Boundary terms in a cluster bound for the Hubbard model with exchange on a branched chain with four sites per cell at n = 1

Spin-½ electrons move on an infinite one-dimensional lattice with sites A, B, C and D in each cell. Each cell's bonds, with the far end's cell offset in brackets, are of two types:
  α: A–B, B–C
  β: B–D, B–D(1)
Coordination numbers are 1 for A and C, 4 for B, and 2 for D.

  H = Σ_bonds [−t T_ij + J S_i·S_j] + Σ_sites (U/2) q_i²,

with T_ij = Σ_σ (c†_iσ c_jσ + h.c.), q_i = n_i − 1 and S_i the spin at i. Here t = 1, J = −0.4 and U = 10. There is n = 1 electron per site, and e is the ground-state energy per site.

Take the cluster A0 B0 C0 B1 D1, with sites numbered 1 to 5 in that order. Sites are named by position, so B1 is site B of cell 1. Which equalities between the means of equivalent operators raise its lower bound on e most, starting from equal weights?

Bounds are rounded outwards (lower ones down, upper ones up). Gaps and percentages come from the printed numbers.

Averaging a ground state over the lattice's symmetries keeps its energy and gives equivalent terms equal means. The equivalent sites are A ~ C. So if a cluster operator h has the same total coefficient, for each type of term, as one cell of H, then 4e = ⟨h⟩, which is at least the lowest level λ of h over all sectors of particle number and Sᶻ. Particle–hole symmetry makes a chemical potential unnecessary. A cluster's means refer to the lowest state of h, or to a mixture if there are several. The cluster has the bonds α 12 23, β 25 45. Equal weights give
  h = −(T_12 + T_23 + T_25 + T_45) + 5(q_1² + q_3² + q_5²) + 2.5(q_2² + q_4²) − 0.4(S_1·S_2 + S_2·S_3 + S_2·S_5 + S_4·S_5),
and e ≥ −0.1910. The largest sector has 100 states. Some of the means that should agree are (uncertified)
  q_2² 0.121, q_4² 0.065;
  T_25 0.514, T_45 0.917;
  S_2·S_5 −0.208, S_4·S_5 −0.612.

Upper bounds come from trial states. Uncorrelated sites, filled at random so as to minimize just the on-site terms, have energy 0. A Hartree–Fock state (local spins up to 0.49, a net spin of 0.25 per site) gives e ≤ −0.1015. A matrix-product state of bond dimension 16 gives e ≤ −0.1055, with Sᶻ = 1 per cell. A gap is the distance from a lower bound to −0.1055, relative to the energy 0.1055 gained over the uncorrelated sites.

If operators F and G are equivalent in the lattice, a multiple of F − G may be added to h, and the best one forces ⟨F⟩ = ⟨G⟩. Below, operators are averaged over the permutations generated by (1 3). We write P_ij = c†_i↑ c†_i↓ c_j↓ c_j↑ + h.c., X_ij = Σ_σ (c†_iσ c_jσ + h.c.)(n_i,−σ − ½) and Y_ij = Σ_σ (c†_iσ c_jσ + h.c.)(n_i,−σ − n_j,−σ)². For the five types of operator whose means disagree most, among simple ones on up to three orbitals, imposing just the most violated relation gives
  Y_45 − Y_25, with mean 0.437: e ≥ −0.1872;
  S_2·S_5 − S_4·S_5, with mean 0.404: e ≥ −0.1867;
  T_45 − T_25, with mean 0.403: e ≥ −0.1876;
  q_2² T_45 − q_4² T_25, with mean 0.069: e ≥ −0.1769;
  X_24 − X_42, with mean 0.064: e ≥ −0.1881.
Each step below makes such trials and keeps the best, reoptimizing all coefficients. An arrow is a translation, and ~ another symmetry.
step | F | G | their sites | ⟨F⟩, ⟨G⟩ before | both after | lower bound | its rise as a share of the starting gap
1 | q_2² T_45 | q_4² T_25 | B0 B1 D1 ~ B1 B0 D1 | 0.109, 0.040 | 0.055 | −0.1769 | 16%
2 | q_4² S_2·S_5 | q_2² S_4·S_5 | B1 B0 D1 ~ B0 B1 D1 | −0.001, −0.052 | −0.003 | −0.1668 | 12%
3 | q_2² | q_4² | B0 → B1 | 0.111, 0.038 | 0.070 | −0.1595 | 8.5%
4 | P_45 | P_25 | B1 D1 ~ B0 D1 | 0.059, 0.034 | 0.047 | −0.1533 | 7.3%
5 | Y_45 | Y_25 | B1 D1 ~ B0 D1 | 0.710, 0.695 | 0.703 | −0.1533 | 0%
6 | S_4·S_5 | S_2·S_5 | B1 D1 ~ B0 D1 | −0.430, −0.441 | −0.435 | −0.1530 | 0.4%

At step 3 the largest mismatch, 0.205 between S_4·S_5 and S_2·S_5, would have gained 0.0017, against 0.0073 for the one kept. Steps 1, 2, 4 and 5 bring in operators that h did not contain. Rounded to three decimals, the final certificate adds to h
  −0.007(q_2² T_45 − q_4² T_25) − 0.105(q_4² S_2·S_5 − q_2² S_4·S_5) + 2.532(q_2² − q_4²) + 0.217(P_45 − P_25) + 0.304(Y_45 − Y_25) + 0.162(S_4·S_5 − S_2·S_5).
With 0, 1, 2, … electrons the lowest levels are about 20.00, 13.23, 7.67, 2.90, −0.613, −0.612, −0.613, 2.90, 7.67, 13.23, 20.00. The proved minimum gives e ≥ −0.6126/4 ≥ −0.1532. A separate certificate, not shown, has less rounded coefficients, and its own minimum over all particle numbers gives −0.1530.

Optimizing the weights of H's terms imposes 3 relations and gives −0.1535. Whole families add to that:
family | more relations | lower bound | share of that gap closed
+ Y_ij | 1 | −0.1530 | 1.0%
+ P_ij | 1 | −0.1532 | 0.6%
+ q_i² q_j² | 1 | −0.1533 | 0.4%
+ q_i q_j | 1 | −0.1533 | 0.4%
+ X_ij | 1 | −0.1534 | 0.2%
+ the families on up to two orbitals together | 5 | −0.1530 | 1.0%
+ the families on up to three orbitals together | 7 | −0.1530 | 1.0%
The single families' largest mismatches at the optimized weights are Y_45 0.709 against Y_25 0.700; P_45 0.048 against P_25 0.047; q_4² q_5² 0.051 against q_2² q_5² 0.050; q_2 q_5 −0.047 against q_4 q_5 −0.048; X_42 0.036 against X_24 0.034.
The families q_k² T_ij and q_k² S_i·S_j, with two relations in all, gain next to nothing alone and have no row. The last row took <0.1 s from a warm start, and the six chosen relations reach 100% of its gain over their starting point.

The gap 0.0475 of the best bound splits among the terms of H by the difference of their uncertified means:
term | coefficient per site | mean in the bound | in the best trial state | part of the gap
q_i² on A and C | 2.5 | 0.02442 | 0.02521 | 0.002
q_i² on B | 1.25 | 0.09716 | 0.09317 | −0.005
q_i² on D | 1.25 | 0.09826 | 0.05150 | −0.058
T_ij on α bonds | −0.5 | 0.45226 | 0.46862 | −0.008
S_i·S_j on α bonds | −0.2 | −0.29866 | −0.31527 | 0.003
T_ij on β bonds | −0.5 | 0.75787 | 0.48608 | 0.136
S_i·S_j on β bonds | −0.2 | −0.43530 | −0.32427 | −0.022

Result: −0.1530 ≤ e ≤ −0.1055, a gap of 45%. The lower bound comes from the separate certificate for step 6. The best mean-field energy found, −0.1015, is too high by 0.0040 to 0.0515.